The low levels of Li₂H₈¹³⁺ as a piece of the honeycomb lattice

Nuclei 1–10, of charges 1, 1, 1, 3, 1, 1, 3, 1, 1, 1, are fixed in the xy plane at (0,1), (1,0), (1,2), (3,2), (4,1), (6,1), (7,2), (9,0), (9,2) and (10,1), with x in units of 0.3 and y in units of 0.3√3. An electron in ℝ³, at distances r₁, …, r₁₀ from them, has H = −½Δ − 1/r₁ − 1/r₂ − 1/r₃ − 3/r₄ − 1/r₅ − 1/r₆ − 3/r₇ − 1/r₈ − 1/r₉ − 1/r₁₀ in atomic units. Which levels lie below −8.82, and in what order?

Bounds are rounded outwards (lower ones down, upper ones up). Gaps come from the printed bounds.

The point group C₂v makes the sites within {1,10}, {2,8}, {3,9}, {4,7} and {5,6} equivalent. Its 4 symmetry sectors are named here by a function that belongs to each, about the centroid, (s) being the invariant one. The second level of (s) is called 2(s). One s orbital on each of the 10 sites spans 5×(s) and 5×(x), and the 30 p orbitals span 10×(s), 10×(x), 5×(z) and 5×(xz).

The table gives the distances Rᵢⱼ and, from their unrounded values, the potential of the other charges Zⱼ and ⟨H⟩ (rounded up) in each nucleus's own 1s orbital.
site | to 1,10 | to 2,8 | to 3,9 | to 4,7 | to 5,6 | Σ Zⱼ/Rᵢⱼ | 1s energy
1 | 3 | 0.6, 2.75 | 0.6, 2.75 | 1.04, 2.16 | 1.2, 1.8 | 10.1 | −7.93
2 | 0.6, 2.75 | 2.4 | 1.04, 2.62 | 1.2, 2.08 | 1.04, 1.59 | 9.33 | −7.87
3 | 0.6, 2.75 | 1.04, 2.62 | 2.4 | 0.6, 1.8 | 1.04, 1.59 | 12.1 | −8.62
4 | 1.04, 2.16 | 1.2, 2.08 | 0.6, 1.8 | 1.2 | 0.6, 1.04 | 10.1 | −14.3
5 | 1.2, 1.8 | 1.04, 1.59 | 1.04, 1.59 | 0.6, 1.04 | 0.6 | 14.1 | −9.84

By Birman–Schwinger, the levels below −(4.2)²/2 are as many as the eigenvalues above 4.2 of Σ ZᵢPᵢₙ/n, where Zᵢ is site i's charge and Pᵢₙ projects on its shell n of Sturmians (hydrogen orbitals with exponent 4.2) in the inner product of −½Δ + 8.82. Past shell N, replacing 1/n by 0 can only lower that count, and by 1/(N+1) only raise it. The larger count is finite once 14/(N+1) < 4.2, from N = 3 on. Interval arithmetic gives these numbers of levels in each sector, and of states in all:
N | (s) | (x) | (z) | others | states | time
2 | ≥1 | ≥0 | ≥0 | ≥0 | ≥1 | 7 ms
3 | 1–6 | 1–5 | 0–1 | 0–1 | 2–13 | 20 ms
4 | 1–4 | 1–3 | 0–1 | 0 | 2–8 | 30 ms
6 | 3 | 1–2 | 1 | 0 | 5–6 | 0.1 s
8 | 3 | 2 | 1 | 0 | 6 | 0.5 s
So exactly 6 states, not counting spin, lie below −8.82.

Moving the exponent from 4.2 until a count changes encloses each level E.
level | N=4 (0.1 s) | N=6 (0.2 s) | N=10 (3.5 s) | functions | last gap/(−E)
1(s) | [−16.4, −12.9] | [−15.46, −14.47] | [−15.21, −15.03] | 1100 | 1%
2(s) | [−11.5, −8.3] | [−10.67, −9.78] | [−10.46, −10.33] | 1100 | 1%
3(s) | [−11.0, −7.2] | [−10.2, −8.9] | [−9.965, −9.895] | 1100 | 0.7%
1(x) | [−15.7, −11.0] | [−14.4, −12.7] | [−14.02, −13.76] | 1100 | 2%
2(x) | [−10.8, −6.3] | [−9.55, −8.08] | [−9.23, −9.05] | 1100 | 2%
1(z) | [−9.64, −7.59] | [−9.26, −8.90] | [−9.205, −9.179] | 825 | 0.3%
Of 11 pairs of levels in different sectors, these columns order 3, 8 and 10. N = 10 proves 1(s) < 1(x) < 2(s) < 3(s) < (2(x), 1(z), overlapping).

The counts are also what Lehmann's method needs. If (H−λ)(H+8.82) is negative on the span of m independent trial functions of a sector, the top m of its counted levels lie above λ. With Ritz's upper bounds, even-tempered s, p, d and f Gaussians of that symmetry give
1(x) in [−13.929333, −13.929261] and 2(x) in [−9.17595, −9.17545] (535 functions, 74 s);
1(z) in [−9.2030, −9.1998] (225 functions, 39 s).
Taking the better of each pair of bounds, 1(s) < 1(x) < 2(s) < 3(s) < 1(z) < 2(x).

The first excitation, to 1(x), costs between 1.10 and 1.29.

With all lengths times 0.5, N = 10 gives 1(s) in [−24.759, −24.702], 1(x) in [−19.884, −19.798], 2(s) in [−14.746, −14.712], 3(s) in [−13.333, −13.282], 1(z) in [−13.512, −13.501] and 2(x) in [−11.404, −11.304]. So on the way 3(s) crosses 1(z).